A particle in a floor plan of eleven rectangles

· A · · ·
B C D E F
· G H I ·
J K · · ·

The columns are 2, 1, 1, 1 and 1 wide, and the rows, from the top, 2, 1, 1 and 1 high. Bound the lowest eigenvalue λ of the continuum −∇² in the lettered region, with ψ = 0 on its walls. Where is the coarse lower bound's slack?

Bounds are rounded outwards (lower ones down, upper ones up). Gaps come from the printed bounds.

Enlarging the region lowers λ, so the enclosing 6×5 box gives λ ≥ π²(1/36 + 1/25) ≥ 0.6689. Rounding it into a disc of the same area 14 also lowers it (Faber–Krahn), so λ ≥ 2.4048²π/14 ≥ 1.297. Along a wall-to-wall chord of length ℓ, the kinetic energy is at least π²/ℓ² per unit probability. Summed over the axis-parallel chords through a point, 1/ℓ² is 1/36 + 1/25 = 61/900 in C; 1/25 + 1/9 = 34/225 in G and K; 1/36 + 1/4 = 5/18 in D and E; 1/9 + 1/4 = 13/36 in H and I; 1/36 + 1 = 37/36 in B and F; 1/25 + 1 = 26/25 in A; and no less in J. So λ ≥ 61π²/900 ≥ 0.6689.

The inscribed 3×2 rectangle CDEGHI gives λ ≤ 13π²/36 ≤ 3.565. A better trial state mixes the normalized ground states of three rectangles, each extended by zero: u₁ on CDEGHI (3×2, level 3.565), u₂ on BCDEF (6×1, level 10.15) and u₃ on ACGK (1×5, level 10.27). Where they overlap, (∫uᵢuⱼ, ∫∇uᵢ·∇uⱼ) is (0.492, 1.35) for u₁u₂; (0.264, 0.394) for u₁u₃; (0.281, 0.189) for u₂u₃. These are rounded to the safe side, and ψ = 20u₁ + u₂ + 2u₃ has ∫ψ² ≥ 446.924 and ∫|∇ψ|² ≤ 1563.506, so λ ≤ 3.499.

Hersch's method gives each shared edge its own number p, and adds p∫ψ² over that edge to the energy on one side and −p∫ψ² on the other, which changes nothing in total. Each rectangle then separates into intervals with these Robin coefficients at their ends (∞ at walls), and λ is at least the lowest rectangle's level. The table gives each interval's two coefficients and its ground state, with rounded constants and coordinates measured within the rectangle, and adds up the exact levels, each rounded down.

rectangle | x ends: ground state | y ends: ground state | level ≥
A | (∞, ∞): sin(πx) | (−2.6, ∞): sinh(2.60(2−y)) | 9.86 − 6.76 = 3.10
B | (∞, −2.6): sinh(2.60x) | (∞, ∞): sin(πy) | −6.76 + 9.86 = 3.10
C | (2.6, 0): cos(1.15(1−x)) | (0.3, 2.6): sin(1.32(1−y) + 0.47) | 1.33 + 1.75 = 3.08
D | (0, 0.6): cos(0.705x) | (0, ∞): cos(πy/2) | 0.49 + 2.46 = 2.95
E | (−0.6, 2.6): sin(0.512(1−x) + 0.19) | (0.2, ∞): sin(1.69(1−y)) | 0.26 + 2.85 = 3.11
F | (−2.6, ∞): sinh(2.57(1−x)) | (∞, ∞): sin(πy) | −6.61 + 9.86 = 3.25
G | (∞, 0): sin(πx/2) | (1.7, −0.3): sin(0.774y + 0.43) | 2.46 + 0.59 = 3.05
H | (0, 0.6): cos(0.705x) | (∞, 0): sin(πy/2) | 0.49 + 2.46 = 2.95
I | (−0.6, ∞): sin(1.05(1−x)) | (∞, −0.2): sin(1.43y) | 1.10 + 2.05 = 3.15
J | (∞, −2.6): sinh(2.60x) | (∞, ∞): sin(πy) | −6.76 + 9.86 = 3.10
K | (2.6, ∞): sin(2.40(1−x)) | (∞, −1.7): sinh(1.55y) | 5.74 − 2.42 = 3.32

Hence λ ≥ 2.95, set by D and H. Subdividing tightens this. Each row below uses the optimal p on its grid for the lower bound, and Rayleigh–Ritz with piecewise biquadratic functions for the upper one. Graded parts grow as 1:3:5:… from both ends.

parts per side | numbers p | functions | lower | upper | gap/upper | time
1 | 12 | 25 | 3.03 | 3.31 | 8.5% | 7 ms
2 equal | 68 | 137 | 3.10 | 3.27 | 5.2% | 20 ms
4 equal | 312 | 625 | 3.172 | 3.246 | 2.3% | 40 ms
8 equal | 1328 | 2657 | 3.206 | 3.240 | 1.0% | 0.1 s
8 graded | 1328 | 2657 | 3.221 | 3.237 | 0.49% | 0.1 s
16 graded | 5472 | 10945 | 3.2316 | 3.2360 | 0.14% | 0.6 s

The certificate's 2.95 closes 85% of the gap between Faber–Krahn's 1.297 and the upper bound 3.2360.

With undivided rectangles, the best p makes all 11 levels equal, and their Lagrange multipliers act as probabilities. On the best trial state the 11 inequalities have a total slack of 3.2360 − 3.03 ≈ 0.21. The shares, uncertified, are:

rectangle | multiplier | trial probability | slack
D | 24.7% | 27.0% | 4.7%
H | 24.8% | 26.2% | 4.2%
C | 18.5% | 16.2% | 43.5%
G | 14.4% | 12.8% | 25.4%
E | 7.7% | 8.7% | 8.3%
I | 6.5% | 7.6% | 1.2%
A | 1.0% | 0.5% | 2.6%
B | 0.9% | 0.5% | 2.1%
K | 1.1% | 0.4% | 6.6%
F | 0.2% | 0.1% | 1.2%
J | 0.2% | <0.1% | 0.2%